Is there a gap in a qutrit chain with the moves 02 ↔ 20 and 12 ↔ 21?

Each site of an infinite chain has the states |0⟩, |1⟩, |2⟩, and H = Σhᵢ, where hᵢ acts on 2 consecutive sites as P₁ + P₂ + P₃, with orthogonal projectors on
P₁: |02⟩ − 3|20⟩
P₂: |12⟩ − |21⟩
P₃: the span of |01⟩, |11⟩, |22⟩
Bound Δ, the infimum of the positive spectrum over all finite defects and domain walls between zero-energy states.

All bounds are rounded outwards (lower ones down, upper ones up). The percentage width comes from the printed bounds, as does the percentage after “at least”, which is rounded down.

The moves conserve the counts N(1) and N(2). Up to period 3, the repeating pattern on which no term acts is 0.

Upper bounds. H maps a finite defect in such patterns only to other shapes and positions of it, and any positive level among these is at least Δ (z is the Bloch phase per step, tried at ±1). A search of hundreds of defects for low levels gave these examples:
- …000 1 000… cannot move. On it H = 1.
- …000 2 000… only hops, in steps of 1. On it 10H = 10 − 3z − 3z⁻¹. At z = 1 this is 2/5.

On 3 sites, h₁+h₂ splits the strings on which it acts into connected classes:
001 (and 3 more with this spectrum): 1
002 020 200: [[1,−3,0], [−3,10,−3], [0,−3,9]]/10, eigenvalues 0, 7/10, 13/10
011 (and 2 more with this spectrum): 2
012 021 201: [[15,−5,0], [−5,6,−3], [0,−3,19]]/10, characteristic polynomial (x − 2)(20x² − 40x + 11), eigenvalues (10 − 3√5)/10, (10 + 3√5)/10, 2
022 202 220: [[11,−3,0], [−3,10,−3], [0,−3,19]]/10, eigenvalues 7/10, 13/10, 2
102 120 210: [[1,−3,0], [−3,14,−5], [0,−5,5]]/10, characteristic polynomial x(20x² − 40x + 11), eigenvalues 0, (10 − 3√5)/10, (10 + 3√5)/10
112 121 211 (and 1 more with this spectrum): [[3,−1,0], [−1,2,−1], [0,−1,3]]/2, eigenvalues 1/2, 3/2, 2

A short certificate, checked exactly, is M = 0.55{h₁,h₂} + 0.45{h₂,h₃} + {h₁,h₃} + ΣᵢΣ_P aᵢ(P) Pᵢ ≥ 0, where h = ΣP:
projector | a₁, a₂, a₃ | 1 − Σa
P₁ | 0.07, 0.6, 0.12 | 0.21
P₂ | 0.31, 0.26, 0.22 | 0.21
P₃ | 0.2, 0.45, 0.14 | 0.21
The anticommutators have total weight 1 at each distance up to 2, as in H², and farther terms commute and have products ≥ 0. So the translates of M add up to at most H² − 0.21H, and Δ ≥ 0.21.

Lower bounds. Let εₘ be the least nonzero level of m consecutive terms with open ends. Terms more than 1 apart commute, so their products are ≥ 0, and ‖h‖ ≤ 1. Squaring the block and adding its translates, as Knabe did, then gives Δ ≥ (mεₘ − 1)/(m − 1). Gosset and Mozgunov's weights j(m + 1 − j) on the terms give (ε₇ − 1/12) at m = 7. More flexibly, a semidefinite program makes Σᵢⱼhᵢhⱼ/(m − |i − j|) − γΣhᵢ/m + Y⊗1 − 1⊗Y ≥ 0 on the block, where Y acts on the excited states of m − 1 terms, within each class of strings that they connect. Over all translates Y cancels and only distant products are missing, so H² ≥ γH and Δ ≥ γ.
m | largest matrix | εₘ ≥ | in the class of | Knabe | Gosset–Mozgunov | unknowns in Y | γ | seconds
2 | 3 | 0.3291 | 012 | none | none | 5 | fails (≈ −0.047) | 0.02
3 | 6 | 0.2651 | 1002 | none | none | 37 | 0.340 | 0.1
4 | 10 | 0.2534 | 10002 | 0.00453 | 0.0635 | 191 | 0.399999 | 0.3
5 | 20 | 0.2508 | 100002 | 0.0635 | 0.118 | – | not run | 0.1
6 | 35 | 0.2502 | 1000002 | 0.100 | 0.148 | – | not run | 0.3
7 | 70 | 0.2500 | 10000002 | 1/8 | 1/6 | – | not run | 0.7

What mattered at m = 4. Each version of that inequality is limited by a worst block state (uncertified), whose products at distance 0, 1, … add up to about the best γ, in units of its energy. With Y = 0 it has 39, 48, 11, 2% of its energy on successive terms, whereas Y forces equal shares.
version | % of its energy in the leading parts of h | products by distance | γ
Y = 0 | P₁: 61, P₂: 39 | 1.0000, −0.9954, ≈0, ≈0 | 0.00460
no products beyond distance 1 | P₂: 41, P₃: 32, P₁: 27 | 1.0000, −0.9423 | 0.0577
full | P₁: 100 | 1.000, −0.600, ≈0, ≈0 | 0.399999

So 0.399999 ≤ Δ ≤ 2/5, a width of under 0.001% of the upper bound. The level ε₇ ≤ 0.2501, with 37, 47, 12, 3, 1, <1, ≈0% of its energy on successive terms, lies at least 37% below Δ: the ends put it inside the bulk gap.